A one-dimensional cluster ABCD with contact forces

The real line holds one particle A of mass 3, one particle B of mass 2, one particle C of mass 1 and one particle D of mass 1. H = Σpᵢ²/2mᵢ + Σgᵢⱼδ(xᵢ − xⱼ) over six pairs (ħ = 1), where g(AB) = −1, g(AC) = −2, g(AD) = −4, g(BC) = 1, g(BD) = −1 and g(CD) = −1. Is ABCD stable, and where is the bottom E of its spectrum?

Decimal bounds, including those on the margin of stability, are rounded outwards (lower ones down, upper ones up). Percentages come from the printed bounds.

A pair of reduced mass μ has the cusp exp(−κ|x|), with κ = −μg: κ(AB) = 1 × 6/5 = 6/5, κ(AC) = 2 × 3/4 = 3/2, κ(AD) = 4 × 3/4 = 3, κ(BC) = −1 × 2/3 = −2/3, κ(BD) = 1 × 2/3 = 2/3 and κ(CD) = 1 × 1/2 = 1/2. So AB is bound at −½ × 6/5 × 1 = −3/5, AC is bound at −½ × 3/2 × 2 = −3/2, AD is bound at −½ × 3 × 4 = −6, BD is bound at −½ × 2/3 × 1 = −1/3 and CD is bound at −½ × 1/2 × 1 = −1/4.

Hall–Post: the internal kinetic energy is the sum of the pairs' relative ones with weights (mᵢ + mⱼ)/7, and each weight divides that pair's energy. Dropping the BC repulsion leaves E ≥ −(3/5)/(5/7) − (3/2)/(4/7) − 6/(4/7) − (1/3)/(3/7) − (1/4)/(2/7) = −3514/225 ≥ −15.6178.

Barta: E is at least the least Hψ/ψ of any positive ψ. The product ψ of the six cusps cancels every δ, and decays in each gap at the rate a = Σκ of the pairs spanning it. With vᵢ = −∂ᵢ ln ψ/mᵢ, the twelve orderings up to reflection have
ordering | a | v | Hψ/ψ = −Σ½mv² | probability
ABCD | 57/10, 9/2, 25/6 | −19/10, 3/5, 1/3, 25/6 | −653/45 | 0.0147
ABDC | 57/10, 9/2, 4/3 | −19/10, 3/5, 19/6, 4/3 | −1051/90 | 0.0458
ACBD | 57/10, 121/30, 25/6 | −19/10, 5/3, −1/15, 25/6 | −697/45 | 0.0164
ACDB | 57/10, 121/30, 6/5 | −19/10, 5/3, 17/6, 3/5 | −503/45 | 0.0568
ADBC | 57/10, 58/15, 4/3 | −19/10, 11/6, 19/15, 4/3 | −863/90 | 0.0533
ADCB | 57/10, 58/15, 6/5 | −19/10, 11/6, 8/3, 3/5 | −991/90 | 0.0592
BACD | 6/5, 9/2, 25/6 | −3/5, −11/10, 1/3, 25/6 | −491/45 | 0.0696
BADC | 6/5, 9/2, 4/3 | −3/5, −11/10, 19/6, 4/3 | −727/90 | 0.2176
BCAD | 6/5, 58/15, 25/6 | −3/5, −8/3, −1/10, 25/6 | −227/18 | 0.0810
BDAC | 6/5, 121/30, 4/3 | −3/5, −17/6, 9/10, 4/3 | −583/90 | 0.2428
CABD | 4/3, 121/30, 25/6 | −4/3, −9/10, −1/15, 25/6 | −971/90 | 0.0699
CBAD | 4/3, 58/15, 25/6 | −4/3, −19/15, −1/10, 25/6 | −1007/90 | 0.0729
The least value, in ACBD, proves E ≥ −697/45 ≥ −15.4889. The probabilities go as 1/Πa, and averaging with their unrounded values gives E ≤ −9.4811.

The v need not be a gradient. Squaring ∂ᵢ + mᵢvᵢ proves E ≥ −max Σ½mv² whenever the separation speeds of two neighbours, before and after their exchange, add up to at least −2g: 2 for AB, 4 for AC, 8 for AD, −2 for BC, 2 for BD and 2 for CD. The optimum rounds to this, with v reversed and negated in mirror images.
ordering | v | Σ½mv²
ABCD | −1.6, 0.56, 0.25, 3.42 | 10.03305
ABDC | −1.7, 0.27, 2.88, 1.71 | 10.01715
ACBD | −1.45, 1.46, −0.23, 3.38 | 9.98465
ACDB | −1.84, 0.76, 2.66, 1.05 | 10.0075
ADBC | −1.93, 1.95, 1.34, 1.16 | 9.957
ADCB | −1.79, 2.18, 2.28, 0.46 | 9.99315
BACD | −0.86, −1.02, 0.97, 3.8 | 9.99065
BADC | −1.08, −1.05, 3.06, 2.23 | 9.9884
BCAD | −0.42, −2.24, −0.23, 3.8 | 9.98455
BDAC | −1.22, −2.91, 0.98, 2.38 | 9.99525
CABD | −1.85, −0.76, 0.15, 3.84 | 9.97295
CBAD | −1.06, −1.24, −0.15, 3.97 | 10.0136
In BADC, for instance, BA has 0.03 + 1.97 = 2 with ABDC, AD has 4.11 + 3.89 = 8 with BDAC and DC has −0.83 + 2.83 = 2 with BACD. Hence E ≥ −10.03305.

For an upper bound, let the rate in a gap depend freely on the two groups that it separates: a = 5.6 for A–BCD, 1.7 for B–ACD, 1.8 for C–ABD, 4 for D–ABC, 4.8 for AB–CD, 4.5 for AC–BD and 3.8 for AD–BC.
ordering | probability, rounded to sum to 1 | v | Σ½mv² | contacts Σga
ABCD | 0.0236 | −28/15, 0.4, 0.8, 4 | 13.71 | −5.6 + 4.8 − 4 = −4.8
ABDC | 0.0524 | −28/15, 0.4, 3, 1.8 | 11.51 | −5.6 − 4.8 − 1.8 = −12.2
ACBD | 0.0251 | −28/15, 1.1, 0.25, 4 | 13.89 | −11.2 + 4.5 − 4 = −10.7
ACDB | 0.0592 | −28/15, 1.1, 2.8, 0.85 | 10.47 | −11.2 − 4.5 − 1.7 = −17.4
ADBC | 0.0662 | −28/15, 1.8, 1, 1.8 | 9.467 | −22.4 − 3.8 + 1.8 = −24.4
ADCB | 0.0701 | −28/15, 1.8, 2.1, 0.85 | 9.774 | −22.4 − 3.8 + 1.7 = −24.5
BACD | 0.0777 | −0.85, −31/30, 0.8, 4 | 10.64 | −1.7 − 9.6 − 4 = −15.3
BADC | 0.1726 | −0.85, −31/30, 3, 1.8 | 8.444 | −1.7 − 19.2 − 1.8 = −22.7
BCAD | 0.0981 | −0.85, −2.1, −1/15, 4 | 10.93 | 1.7 − 7.6 − 16 = −21.9
BDAC | 0.1841 | −0.85, −2.8, 0.9, 1.8 | 7.478 | −1.7 − 18 − 3.6 = −23.3
CABD | 0.0782 | −1.8, −0.9, 0.25, 4 | 10.90 | −3.6 − 4.5 − 4 = −12.1
CBAD | 0.0927 | −1.8, −1, −1/15, 4 | 10.63 | 1.8 − 3.8 − 16 = −18
The unrounded entries give E ≤ −9.7649, and sums of 3, 8 and 24 such functions give −9.8066, −9.8267 and −9.8376 (1.2 s).

Against E ≤ −9.8376, relative gaps are 59% for Hall–Post, 57% for Barta and 1.6% for the unrounded v, whose bound is −9.9924 (30 ms). Dropping the BC repulsion lowers that to −10.813. Uncertified, the optimum's multipliers (and the trial state) give probability 0.136 (0.166) to BDAC, 0.137 (0.158) to BADC and 0.124 (0.104) to BCAD, the trial state's three likeliest orderings, while ⟨δ⟩ is 1.58 (1.58) for AB, 1.73 (1.72) for AC, 3.18 (3.17) for AD, 0.58 (0.75) for BC, 1.43 (1.36) for BD and 1.37 (1.35) for CD.

The same bound on the fragments gives thresholds of at least −8.8149 for B + ACD, at least −7.9156 for C + ABD, −6 for AD + BC, −11/6 for AC + BD, at least −1.7323 for D + ABC, −17/20 for AB + CD and at least −0.5472 for A + BCD. So ABCD is stable, by at least 1.0227, or about 10% of |E|.